⁹⁰Zr in the f5/2–p3/2–p1/2–g9/2 shell model with a surface delta force, spin 6

⁹⁰Zr is modelled as twelve protons outside an inert ⁷⁸Ni core, in the finite basis of the orbits 0f5/2, 1p3/2, 1p1/2 and 0g9/2 at ε = 0, 1.1, 2.5 and 4 MeV. They interact only through the surface delta force −4πA δ(Ω₁₂), with all radial integrals set to 1 and A = 0.3 MeV. Bound E, the lowest of the 5,281 levels with spin I = 6 and either parity.

Bounds are rounded outwards (lower ones down, upper ones up). Gaps come from the printed numbers, and each set of other percentages is rounded to sum to 100%, counting any unlisted rest.

Some diagonal elements of the interaction V, in MeV:
p3/2–p3/2, J = 0, 2: −0.60, −0.12
p3/2–p1/2, J = 1, 2: 0, −0.24
p3/2–g9/2, J = 3…6: −0.57, 0, −0.18, 0
p1/2–p1/2, J = 0: −0.30
p1/2–g9/2, J = 4, 5: 0, −0.27
g9/2–g9/2, J = 0, 2, 4, 6, 8: −1.50, −0.36, −0.19, −0.11, −0.06
Between J = 0 pairs in f5/2, p3/2, p1/2, g9/2, V ≈ [−0.90, −0.73, −0.52, −1.16; −0.73, −0.60, −0.42, −0.95; −0.52, −0.42, −0.30, −0.67; −1.16, −0.95, −0.67, −1.50].

Average over all determinants of (f5/2)⁶ (p3/2)⁴ (p1/2)². Pair counts times means of the unrounded V are 15·(−0.180) for f5/2–f5/2, 24·(−0.150) for f5/2–p3/2, 12·(−0.150) for f5/2–p1/2, 6·(−0.200) for p3/2–p3/2, 8·(−0.150) for p3/2–p1/2 and 1·(−0.300) for p1/2–p1/2. With Σε = 9.4, this centroid, taken without regard to spin, is −1.40.

H is the sum over 66 pairs of V + (ε₁ + ε₂)/11, whose lowest eigenvalues are at least −2.923 (J = 0⁺), −1.105 (J = 2⁺), −0.436 (J = 4⁺) and −0.200 (J = 3⁻). So E ≥ 66·(−2.923) ≥ −192.92. By Yang's bound one pair state holds at most 12·12/(2·22) = 36/11 pairs, so filling the multiplets gives E ≥ (36/11)·(−2.923) + (180/11)·(−1.105) + (324/11)·(−0.436) + (186/11)·(−0.200) ≥ −43.88.

Minimizing ⟨H⟩ over two-body density matrices that obey necessary conditions gives a lower bound. Coupled to good angular momentum, the matrix has 65 entries, with ⟨I²⟩ = 42 (which fixes the spin only on average). D, Q and G require ⟨O†O⟩ ≥ 0 for O = aa, a†a† and a†a, and T1 and T2 require ⟨O†O + OO†⟩ ≥ 0 for a†a†a† and a†a†a, in blocks labelled by the rank and parity of O. Where a row's optimum clearly violates a block not yet imposed, one is named.
conditions | blocks, largest size | E ≥ | gap | violated eigenvalue | time
D | 13, 6 | −110.33 | 3378% | G(1⁺): −6.4 | 20 ms
DQ | 26, 6 | −64.03 | 1975% | G(1⁺): −4.0 | 30 ms
DG | 29, 9 | −2.25 | 103% | Q(0⁺): −0.27 | 40 ms
DQG | 42, 9 | −1.90 | 92% | T2(5/2⁺): −0.056 | 50 ms
+T1 | 63, 16 | −1.69 | 86% | T2(7/2⁺): −0.034 | 0.2 s
+T2 | 88, 50 | −1.28 | 73% | – | 0.7 s
From above, diagonalization in the better parity sector (13,235 states, 0.8 s) gives 1.14. So −1.28 ≤ E ≤ 1.14 MeV, with the lower bound from the +T2 row, whose own certificate isn't printed. Gaps to that upper bound are shares of 3.30 MeV, the depth of V's lowest eigenvalue.

In the trial state, the DQG certificate's squares make up its gap of 3.04 MeV (G 87%, D 9%, Q 4%). Of its 16 G blocks, these matter most. Listed, from unrounded values, are the lowest eigenvalue at the DQ optimum, the MeV lost if the block is dropped, its squares' value in the trial state, and the main transitions in its leading square.
block | eigenvalue | loss | value | transitions
(1⁺) | −4.00 | 1.1 | 0.23 | 25% f5/2→f5/2, 23% p3/2→f5/2, 20% f5/2→p3/2
(3⁺) | −3.73 | 0.96 | 1.65 | 84% g9/2→g9/2, 7% f5/2→f5/2
(3⁻) | −1.86 | 0.42 | 0.14 | 48% g9/2→f5/2, 47% g9/2→p3/2
(2⁻) | −1.82 | 0.42 | 0.09 | 97% g9/2→f5/2
(4⁻) | −1.93 | 0.26 | 0.36 | 36% g9/2→p1/2, 33% g9/2→f5/2, 24% g9/2→p3/2
(2⁺) | −3.86 | 0.10 | 0.09 | 58% p1/2→f5/2, 18% p3/2→f5/2, 16% f5/2→p3/2
(5⁻) | −1.93 | 0.050 | 0.09 | 74% g9/2→f5/2, 12% g9/2→p1/2, 8% g9/2→p3/2

The orbits' occupations (uncertified), and the number of pairs in the fullest J = 0 state:
optimum | f5/2 | p3/2 | p1/2 | g9/2 | pairs
DQ | 3.87 | 2.13 | 1.00 | 5.00 | 26.78
DQG | 5.63 | 3.73 | 1.50 | 1.15 | 1.37
+T1 | 5.64 | 3.70 | 1.42 | 1.23 | 1.48
+T2 | 5.69 | 3.70 | 1.41 | 1.21 | 1.28
diagonalization | 5.87 | 3.80 | 0.19 | 2.15 | 1.16

The lowest level of each of these spins, with the same H, has these two lower bounds and upper bound:
I | DQG | +T2 | E ≤
0 | −2.95 | −2.57 | −2.54
2 | −2.87 | −2.51 | 0.67
4 | −2.51 | −2.07 | −0.22
6 | −1.90 | −1.28 | 1.14
8 | −1.04 | −0.17 | 1.16
10 | 0.08 | 1.28 | 2.92
Above the I = 0 level, I = 4 lies at 0.47 to 2.35, I = 2 lies at 0.03 to 3.24 and I = 6 lies at 1.26 to 3.71 MeV, and I = 8 and 10 lie above it too. A mixture of the I = 0 and 10 trial states has the same ⟨I²⟩ as I = 6 and an energy of at most −0.45, so no further positivity condition could lift that spin's bound above that energy.